A particle in a wavy disc with the harmonics 4 and 5

A hard wall follows (ρ cos t, ρ sin t), with ρ = 1 + 0.05 cos 4t + 0.1 cos 5t. Bound the lowest eigenvalue λ of the continuum −∇² inside.

Bounds, including those on the sums u and v, are rounded outwards (lower ones down, upper ones up). Percentages come from the printed bounds.

The area is 1.00625π, so Faber–Krahn gives λ ≥ 5.747. In polar coordinates, these two sums solve −∇²ψ = k²ψ exactly, for k = 2.4 and 2.55:

u = J₀(2.4r) + 0.97 J₄(2.4r) cos 4θ + 7.7 J₅(2.4r) cos 5θ
v = J₀(2.55r) − 0.1 J₁(2.55r) cos θ − 0.03 J₃(2.55r) cos 3θ + 0.56 J₄(2.55r) cos 4θ + 5.3 J₅(2.55r) cos 5θ

Along the part of the wall that symmetry doesn't repeat, with each term rounded to four decimals and left out if that gives zero:

t | r | u on the wall | v on the wall
0° | 1.150 | −0.1684 + 0.0989 + 0.2320 = 0.1625 | −0.2363 − 0.0364 − 0.0089 + 0.0690 + 0.2071 = −0.0055
15° | 1.051 | −0.0593 + 0.0369 + 0.0404 = 0.0180 | −0.1334 − 0.0432 − 0.0053 + 0.0260 + 0.0364 = −0.1195
30° | 0.888 | 0.1484 − 0.0207 − 0.0631 = 0.0646 | 0.0743 − 0.0473 − 0.0148 − 0.0574 = −0.0452
45° | 0.879 | 0.1608 − 0.0399 − 0.0492 = 0.0717 | 0.0870 − 0.0389 + 0.0036 − 0.0285 − 0.0447 = −0.0215
60° | 1.025 | −0.0283 − 0.0339 + 0.0699 = 0.0077 | −0.1033 − 0.0233 + 0.0071 − 0.0239 + 0.0629 = −0.0805
75° | 1.122 | −0.1388 + 0.0456 + 0.2010 = 0.1078 | −0.2090 − 0.0101 + 0.0060 + 0.0319 + 0.1799 = −0.0013
90° | 1.050 | −0.0583 + 0.0735 = 0.0152 | −0.1324 + 0.0518 = −0.0806
105° | 0.928 | 0.0948 + 0.0242 − 0.0862 = 0.0328 | 0.0196 + 0.0136 − 0.0041 + 0.0172 − 0.0782 = −0.0319
120° | 0.925 | 0.0993 − 0.0239 − 0.0439 = 0.0315 | 0.0241 + 0.0264 − 0.0057 − 0.0170 − 0.0398 = −0.0120
135° | 1.021 | −0.0231 − 0.0669 + 0.0970 = 0.0070 | −0.0981 + 0.0332 − 0.0050 − 0.0472 + 0.0874 = −0.0297
150° | 1.062 | −0.0719 − 0.0381 + 0.1415 = 0.0315 | −0.1456 + 0.0381 − 0.0268 + 0.1272 = −0.0071
165° | 0.999 | 0.0036 + 0.0311 − 0.0322 = 0.0025 | −0.0718 + 0.0468 + 0.0048 + 0.0220 − 0.0291 = −0.0273
180° | 0.950 | 0.0664 + 0.0523 − 0.0991 = 0.0196 | −0.0091 + 0.0515 + 0.0061 + 0.0372 − 0.0898 = −0.0041

A fine grid with a bound on the second derivative proves u ≥ 0.0021 and v ≤ −0.0012 on the whole wall. As v(0) = 1, a nodal domain of v lies inside, so λ ≤ 2.55² = 6.5025. If u were negative somewhere inside, that nodal domain would have the level 2.4², and so by Faber–Krahn an area of at least 1.004π. For r ≤ 0.1, |Jₘ(x)| ≤ (x/2)ᵐ/m! gives u ≥ J₀(0.24) − 0.001 > 0. The remaining area 0.99625π is too small. So u is positive, and by Barta λ ≥ 2.4² = 5.76. Linear programs for the coefficients, which must leave a margin for the gaps in the grid, give:

highest order | lower | upper | gap/upper | time
0 | 4.37 | 7.87 | 44% | 90 ms
1 | 4.69 | 7.29 | 36% | 0.2 s
2 | 4.72 | 7.24 | 35% | 0.2 s
4 | 4.82 | 7.21 | 33% | 0.4 s
7 | 5.78 | 6.47 | 11% | 0.8 s
11 | 5.97 | 6.27 | 4.8% | 1.0 s
17 | 6.04 | 6.20 | 2.6% | 1.5 s

The best lower bound, 6.04, beats Faber–Krahn by 5.1%.